A parabolic quantum dot with Dresselhaus coupling in a magnetic field

An electron in the continuum plane has H = ½π² + 2r² + 0.75(σ_xπ_x − σ_yπ_y) − 0.25σ_z, with π = p + 1.5(−y, x) for a field B = 3, Pauli matrices σ and ħ = m = e = 1. Enclose E, the lowest level with J = L_z − σ_z/2 = 3/2.

Bounds, including intermediate ones, are rounded outwards (lower ones down, upper ones up). Relative gaps and percentages come from the printed numbers.

The Fock–Darwin frequencies are Ω = √(4 + 2.25) = 2.5 and Ω ± B/2 = 4 and 1. With n₊ and n₋ circular quanta, L_z = n₊ − n₋ and the energy is 2.5 + 4n₊ + n₋ − 0.25σ_z. The coupling raises n₊ while turning ↓ to ↑, with the squared element (0.75·4)²(n₊ + 1)/2.5 = 3.6(n₊ + 1), and raises n₋ while turning ↑ to ↓, with 0.225(n₋ + 1). The sector is a chain with energies aᵢ and bonds bᵢ from i to i + 1:
i | n₊, n₋, spin | aᵢ | bᵢ²
0 | 1, 0, ↓ | 6.75 | 7.2
1 | 2, 0, ↑ | 10.25 | 0.225
2 | 2, 1, ↓ | 11.75 | 10.8
3 | 3, 1, ↑ | 15.25 | 0.45
4 | 3, 2, ↓ | 16.75 | 14.4
5 | 4, 2, ↑ | 20.25 | 0.675
6 | 4, 3, ↓ | 21.75 | 18
7 | 5, 3, ↑ | 25.25 | 0.9

Read as a gauge field, the coupling costs 0.5625, and the diamagnetic inequality gives H ≥ 2 − 0.5625 − 0.25 = 1.1875. Completing a square on each mode instead leaves 2.5 + 0.25 − 0.9 for ↓ and 2.5 − 0.25 − 0.225 for ↑, so H ≥ 1.85.

Cutting the chain gives upper bounds. For lower bounds, Cauchy–Schwarz trades each bond b of the tail for shifts −w and −b²/w of its two sites. If the tail then stays above ε, there are at most as many levels below ε as negative pivots dᵢ = aᵢ − ε − bᵢ²/dᵢ₊₁.

Keep 3 sites, with w alternating between 1.1 and 0.045 from b₂ on. Site 3 becomes 15.25 − 0.045 − 10.8/1.1 ≥ 5.3868, and site 4 becomes 16.75 − 1.1 − 0.45/0.045 ≥ 5.6500. Every two sites these rise by 1.7 and 0. At ε = 5.2869:
  d₂ = 6.4631 − 1.1 ≈ 5.3631
  d₁ = 4.9631 − 0.225/5.3631 ≈ 4.921147
  d₀ = 1.4631 − 7.2/4.921147 ≈ 0.000026
With no negative pivots, E ≥ 5.2869. The plain cut at ε = 5.2886 has
  d₂ = 6.4614
  d₁ = 4.9614 − 0.225/6.4614 ≈ 4.926578
  d₀ = 1.4614 − 7.2/4.926578 ≈ −0.000061
With one negative pivot, E ≤ 5.2886.

Keep 6 sites, with w alternating between 0.045 and 0.91 from b₅ on. Site 6 becomes 21.75 − 0.91 − 0.675/0.045 ≥ 5.8400000000, and site 7 becomes 25.25 − 0.045 − 18/0.91 ≥ 5.4247802197. Every two sites these rise by 0 and 1.0. At ε = 5.2869404737:
  d₅ = 14.9630595263 − 0.045 ≈ 14.9180595
  d₄ = 11.4630595263 − 14.4/14.9180595 ≈ 10.4977865
  d₃ = 9.9630595263 − 0.45/10.4977865 ≈ 9.920193347
  d₂ = 6.4630595263 − 10.8/9.920193347 ≈ 5.3743710681
  d₁ = 4.9630595263 − 0.225/5.3743710681 ≈ 4.921194162493
  d₀ = 1.4630595263 − 7.2/4.921194162493 ≈ 0.000000000042
With no negative pivots, E ≥ 5.2869404737. The plain cut at ε = 5.2869404761 has
  d₅ = 14.9630595239
  d₄ = 11.4630595239 − 14.4/14.96306 ≈ 10.5006895
  d₃ = 9.9630595239 − 0.45/10.5006895 ≈ 9.920205195
  d₂ = 6.4630595239 − 10.8/9.920205195 ≈ 5.374372366
  d₁ = 4.9630595239 − 0.225/5.374372366 ≈ 4.921194170203
  d₀ = 1.4630595239 − 7.2/4.921194170203 ≈ −0.000000000066
With one negative pivot, E ≤ 5.2869404761.

In exact arithmetic, with gaps relative to the oscillator energy 2.5:
sites | first w | lower | upper | relative gap | seconds
1 | 1.5 | 5.2 | 6.8 | 0.64 | 0.03
2 | 0.045 | 5.286 | 5.297 | 0.0044 | 0.04
3 | 1.1 | 5.2869 | 5.2886 | 6.8e-4 | 0.04
4 | 0.045 | 5.2869400 | 5.2869489 | 3.6e-6 | 0.04
5 | 0.97 | 5.28694046 | 5.28694118 | 2.9e-7 | 0.04
6 | 0.045 | 5.2869404737 | 5.2869404761 | 9.6e-10 | 0.04

The eigenstate's weights on sites 0 to 5 are about 0.7693, 0.2286, 0.0018, 2.0e-4, 8.0e-7 and 5.2e-8 (uncertified). They give ⟨σ_z⟩ ≈ −0.542. Second-order perturbation theory from site 0 gives 6.75 − 7.2/3.5 ≈ 4.693, which is below the best lower bound by 24% of 2.5.

The lowest level at six values of J:
J | without the coupling | lower | upper
3/2 | 6.75 | 5.28694 | 5.28695
1/2 | 2.75 | 1.91161 | 1.91162
−1/2 | 2.25 | 2.02958 | 2.02959
−3/2 | 3.25 | 2.87299 | 2.87300
−5/2 | 4.25 | 3.74421 | 3.74422
−7/2 | 5.25 | 4.63208 | 4.63209
Of these, J = 1/2 is the lowest. Any other J has n₊ ≥ 2 or n₋ ≥ 4, so its quanta carry at least 4. Completing squares with a share 0.45 of that energy absorbs the coupling, and leaves at least 2.5 + 0.55·4 + min(0.25 − 0.9/0.45, −0.25 − 0.225/0.45) ≥ 2.950, so J = 1/2 is the ground state.